The one-dimensional soft-Coulomb model of [Li–H]⁺

Three electrons on a continuous line repel by w(r) = 1/√(r² + 1), in atomic units. Fixed nuclei of charges 3 and 1 at x = −1.5 and 1.5 attract each with v(x) = −3/√((x + 1.5)² + 1) − 1/√((x − 1.5)² + 1). E is the lowest doublet, and E′ the second doublet. Nuclear repulsion is not included.

Bounds, including those on v, orbital energies and Onsager's cost, are rounded outwards (lower ones down, upper ones up). Gaps and the percentage recovered come from the printed numbers.

Cutting the line at ±14 with Neumann conditions can only lower E, and v ≥ −0.304 outside. With one, two or three electrons out there, their repulsion dropped and the rest bounded as below, the energy is at least −4.587 − 0.304 = −4.891, −2.675 − 2 × 0.304 = −3.283 or −3 × 0.304 = −0.912. So a lower bound for |x| < 14 holds on the whole line, up to −4.891.

At the nuclei, v(−1.5) = −3 − 1/√10 = −3.316 and v(1.5) = −3/√10 − 1 = −1.949. Inside the cuts, orbitals 1 to 4 have energies of at least −2.675, −1.831, −1.411, −1.004. Dropping w gives E ≥ −2 × 2.675 − 1.831 = −7.181.

Onsager: w is positive definite, so the three electrons with countercharges 1.8 and 0.7 at −1.5 and 1.5 have energy ≥ 0, self-terms included. In place of their repulsion, v becomes −1.2/√((x + 1.5)² + 1) − 0.3/√((x − 1.5)² + 1), at a cost of ½(3 + 1.8² + 0.7²)w(0) + 1.26w(3) ≤ 3.764. The new levels inside the cuts give E ≥ −2 × 0.936 − 0.519 − 3.764 = −6.155, recovering 62% of w's effect (about 1.66).

A preliminary trial state gives E ≤ −5.51. Bazley's inequality w ≥ P[P(w + c)⁻¹P]⁻¹P − c holds for any projection P and shift c > 0. If P keeps the orbital products with energy under the cutoff −5.51 + 3c, all others stay at or above −5.51, and a finite matrix gives the bound. Projected singly, the pairs in the orbitals (1,1,2), even or odd under exchange, would trade means for harmonic means:
pair | number | ⟨w⟩ | 1/⟨1/(w + 0.2)⟩ − 0.2
(1,1) even | 1 | 0.784 | 0.742
(1,2) odd | 1.5 | 0.558 − 0.077 ≈ 0.481 | 0.443
(1,2) even | 0.5 | 0.558 + 0.077 ≈ 0.635 | 0.561
First order is about −7.181 + 0.784 + 1.5 × 0.481 + 0.5 × 0.635 ≈ −5.358. The cutoff −4.91 keeps 29 doublets and gives −5.532. The best trial state's main configurations in the first eight orbitals have these uncertified weights.
orbitals | energy | in that matrix's lowest state | in the best trial state
(1,1,2) | −2 × 2.675 − 1.831 = −7.181 | 0.7509 | 0.7457
(1,1,3) | −2 × 2.675 − 1.411 = −6.761 | 0.1741 | 0.1748
(1,1,4) | −2 × 2.675 − 1.004 = −6.354 | 0.0510 | 0.0523
(1,2,3) | −2.675 − 1.831 − 1.411 = −5.917 | 0.0177 | 0.0186
(1,2,4) | −2.675 − 1.831 − 1.004 = −5.510 | 0.0014 | 0.0018
(1,2,2) | −2.675 − 2 × 1.831 = −6.337 | 0.0015 | 0.0012
(2,2,3) | −2 × 1.831 − 1.411 = −5.073 | 0.0007 | 0.0009
all others | – | 0.0027 | 0.0047

Rayleigh–Ritz with walls at ±14 gives upper bounds, and gaps are relative to w's effect, 1.66.
c | cutoff | Neumann states | lower | upper | gap | time
0.2 | −4.91 | 29 | −5.532 | −5.513 | 1.1% | 40 ms
0.5 | −4.01 | 83 | −5.5224 | −5.5157 | 0.40% | 50 ms
1 | −2.51 | 378 | −5.5189 | −5.5171 | 0.11% | 0.12 s
1.5 | −1.01 | 1129 | −5.51804 | −5.51749 | 0.033% | 0.66 s
With fewer states, Neumann cuts at ±3 give −5.747 inside but only −6.596 outside, and walls there give −5.211. Neumann cuts at ±6 give −5.519 inside and −5.370 outside, and walls there give −5.517. Altogether −5.51804 ≤ E ≤ −5.51749.

The same method encloses the other state.
state | bound without w (inside the cuts) | main orbitals and weight | lower | upper | minus E
second doublet | −6.761 | (1,1,3), 60% | −5.13048 | −5.12986 | [0.38701, 0.38818]

Moving the two nuclei gives:
distance | nuclear repulsion | that plus E | E′ − E
2 | 3w(2) = 1.3416 | [−4.4923, −4.4904] | [0.3975, 0.4012]
2.5 | 3w(2.5) = 1.1142 | [−4.5466, −4.5448] | [0.3952, 0.3987]
3 | 3w(3) = 0.948683 | [−4.56936, −4.56880] | [0.38701, 0.38818]
3.5 | 3w(3.5) = 0.8242 | [−4.5791, −4.5775] | [0.3693, 0.3727]
4.5 | 3w(4.5) = 0.6508 | [−4.5799, −4.5783] | [0.3317, 0.3372]